He⁺ in a hard sphere with a magnetic field

In atomic units and without spin, H = ½(p + A)² − 2/r, with A = ½(−y, x, 0), in the continuum ball r < 2, with ψ = 0 at its wall. Enclose E, the lowest level with L_z = −1 and odd parity in z. Levels are counted within that sector.

Bounds are rounded outwards (lower ones and floors down, upper ones up). Gaps come from the printed numbers.

Split off U = 0.125(x² + y²), which is at least 0 in the ball. The rest, including ½L_z, separates, and local energies bound its first levels:
level | orbital | at least
1 | 3d | 1.985
2 | 5g | 6.419
3 | 4d | 7.773

Try f = r²(2 − r)Y(2, −1), where Y(ℓ, m) are normalized spherical harmonics with Condon–Shortley signs.
  (x² + y²)Y(2, −1) = r²[(4/7)Y(2, −1) − (2√6/21)Y(4, −1)], and ⟨r²⟩ = 112/55.
With ⟨½p²⟩ = 9/2 and ⟨1/r⟩ = 3/4, E ≤ 4.5 − 1.5 − 0.5 + 8/55 ≤ 2.646, and the variance is 9.384. Temple's bound E ≥ ⟨H⟩ − variance/(ρ − ⟨H⟩) needs a floor ρ under level 2 but above ⟨H⟩, and 6.419 is one.

With ρ = 6.419 as the floor for level 2, the single function f gives about 2.6455 − 9.384/3.774, so E ≥ 0.1. Two orthogonal functions, each normalized, do better:
function | row of H | row of H² | coefficient
r²(2 − r)Y(2, −1) | 2.6455, 2.0429 | 16.3825, 49.0644 | 30
r²(2 − r)(r − 7/5)Y(2, −1) | 2.0429, 9.8432 | 49.0644, 207.7078 | −7
That mixture has ⟨H⟩ ≈ 2005.2488/949 ≈ 2.1130, ⟨H²⟩ ≈ 4314.8842/949 ≈ 4.5468 and variance 0.0820, so 2.093 ≤ E ≤ 2.113.

Lehmann's lower bound is Temple's for the best mixture. Here it and Ritz's upper bound use polynomials in r, x, y and z that vanish at the wall, and Δ ≈ 4.45 is the distance to level 2.
degree | functions | Lehmann from 6.419 | Ritz | gap/Δ | seconds, given the matrices
3 | 1 | 0.1 | 2.7 | 0.58 | 0.003
4 | 2 | 2.094 | 2.107 | 0.0029 | 0.003
5 | 4 | 2.0984 | 2.1037 | 0.0012 | 0.003
6 | 6 | 2.10236 | 2.10255 | 4.3e-5 | 0.004
7 | 9 | 2.1025176 | 2.1025248 | 1.6e-6 | 0.003
9 | 16 | 2.1025241186 | 2.1025241214 | 6.3e-10 | 0.003

The best function has ⟨x² + y²⟩ ≈ 0.929 (f has 1.16), and its largest weights are 0.99986 on Y(2, −1) and 1.4e-4 on Y(4, −1) (uncertified).

Scaling the applied field:
factor | steps in s | level 2's floor before | after | lower | upper
0.1 | 0 | 6.869 | 6.869 | 2.43660 | 2.43661
0.3 | 0 | 6.769 | 6.769 | 2.34604 | 2.34605
0.7 | 0 | 6.569 | 6.569 | 2.19306 | 2.19307
1 | 0 | 6.419 | 6.419 | 2.10252 | 2.10253
1.3 | 0 | 6.269 | 6.269 | 2.03212 | 2.03213